The ⁷F terms of g⁸ with Coulomb repulsion on a sphere: a test of Hund's first rule by pair counting

Eight electrons occupy the 18 states of one l = 4 shell, without spin–orbit coupling. With n_λ the number of pairs of orbital angular momentum λ,
H = 100 n₀ + 17 n₁ + 20 n₂ − 7 n₃ − n₄ − 17 n₅ − 6 n₆ − 18 n₇ + 20 n₈,
scaled and rounded from Coulomb repulsion on a sphere's surface, less its monopole part. Bound E, the lowest of the four ⁷F terms, and compare it with the term that Hund's rules pick.

Bounds are rounded outwards (lower ones down, upper ones up), the certificate's collected terms down, and the distance to Hund's term up. Gaps and percentages come from the printed numbers.

Hund's term ⁹G occurs once and contains the determinant with m = 4, 3, 2, 1, 0, −1, −2, −3 up. That has n₁ = 7/3, n₃ = 49/9, n₅ = 77/9 and n₇ = 35/3, so E(⁹G) ≈ −353.89.

Minimizing ⟨H⟩ over mean n_λ ≥ 0, under conditions that every state obeys, bounds E from below. Of the 28 pairs, spin 3 makes Y = n₁ + n₃ + n₅ + n₇ = S(S + 1)/2 + 3·8·6/8 = 24 triplets. L = 3 fixes X = 2 n₁ + 6 n₂ + 12 n₃ + 20 n₄ + 30 n₅ + 42 n₆ + 56 n₇ + 72 n₈ at 12 + 8·6·20 = 972. So E ≥ −435.3, at n₅ = 270/13, n₆ = 4 and n₇ = 42/13. The squares of the charge and spin multipoles of rank k ≤ 8 can't be negative: G_k = 8 + 2 Σ R_k n_λ ≥ 0 and G′_k = 24 + 2 (Σ_(λ odd) − 3 Σ_(λ even)) R_k n_λ ≥ 0, with the 6j symbol R_k = 9(−1)^λ{4 4 λ; 4 4 k}. With v particles unpaired (the seniority), the quasi-spin Casimir gives n₀ = (8 − v)(12 − v)/36. The levels divide into 2 with v = 6 and 2 with v = 8, so n₀ ≤ 1/3.

Each step imposes the violated condition that raises the bound most. Bounds come from the unrounded minima.
1. G₂ = 8 + (1540 n₀ + 1309 n₁ + 883 n₂ + 334 n₃ − 230 n₄ − 665 n₅ − 791 n₆ − 392 n₇ + 784 n₈)/770 is −15.7 there. Imposing G₂ ≥ 0 gives E ≥ −348.8, at n₃ ≈ 7.50, n₄ = 4, n₅ ≈ 4.69 and n₇ ≈ 11.81. In its place, G₆ (which was −8.2) would give −393.6 and G₅ (which was −2.1) would give −421.3.
2. G₄ = 8 + (2002 n₀ + 1001 n₁ − 299 n₂ − 949 n₃ − 467 n₄ + 581 n₅ + 721 n₆ − 784 n₇ + 196 n₈)/1001 is −7.5 there. Imposing G₄ ≥ 0 gives E ≥ −321.1, at n₁ ≈ 1.291, n₃ ≈ 7.705, n₅ ≈ 5.048, n₆ = 4 and n₇ = 448/45.
3. G₇ = 8 − (1430 n₀ − 572 n₁ − 364 n₂ + 728 n₃ − 560 n₄ + 260 n₅ − 76 n₆ + 13 n₇ − n₈)/715 is −0.404 there. Imposing G₇ ≥ 0 gives E ≥ −320.9, at n₁ ≈ 1.34, n₃ ≈ 7.46, n₄ ≈ 0.240, n₅ ≈ 5.17, n₆ ≈ 3.76 and n₇ ≈ 10.04.
Now all 16 hold. For a certificate, subtract the conditions with rounded multipliers, collect terms, and give all 28 pairs the lowest coefficient:
H ≥ H − 12.29 G₂ − 3.824 G₄ − 0.4784 G₇ + 12.39 (Y − 24) + 0.01184 (X − 972)
≥ −441.608 + 68.728 n₀ + 4.313 n₁ + 6.876 n₂ + 4.313 n₃ + 4.317 n₄ + 4.313 n₅ + 4.317 n₆ + 4.313 n₇ + 7.589 n₈
≥ −441.608 + 28·4.313 ≥ −320.9.

The best ⁷F vector in 24 determinants, with n_λ ≈ 0.07, 2.13, 0.46, 4.63, 1.25, 6.85, 2.10, 10.39, 0.12, gives E ≤ −295.3. Its excess of 25.6 over −320.9 comes from the certificate's terms (multiplier times value in the unrounded state), led by 3.824·2.51 for G₄ (37%), 12.29·0.678 for G₂ (33%), 64.415·0.0657 for n₀ (17%), 0.4784·3.61 for G₇ (7%) and 2.563·0.462 for n₂ (5%). The linear program (2 ms) leaves a gap of 44% of 58.6, that vector's distance to ⁹G. For O cubic in the fermion operators, O†O + OO† ≥ 0 has no three-body part. These T1 and T2 conditions (0.1 s) raise the bound to −309.0 (gap 23%).
So 44.8 ≤ E − E(⁹G) ≤ 58.6, with the lower bound from the run with T1 and T2, whose own certificate isn't printed. The ⁷F terms obey Hund's first rule, as is proved from step 1 on.

Lower and upper bounds on the lowest term of each of these types, measured from ⁹G:
term | how many | linear program | + T1, T2 | at most
⁷P | 2 | 33.1 | 46.9 | 91.0
⁷D | 2 | 33.0 | 45.5 | 76.4
⁷F | 4 | 32.9 | 44.8 | 58.6
⁷G | 3 | 32.8 | 44.7 | 70.8
⁷H | 4 | 32.8 | 45.1 | 64.3
⁷I | 3 | 32.9 | 45.6 | 65.7
⁷K | 3 | 33.4 | 46.2 | 74.4
⁷L | 2 | 33.8 | 47.0 | 75.3
⁷M | 2 | 34.4 | 47.9 | 73.6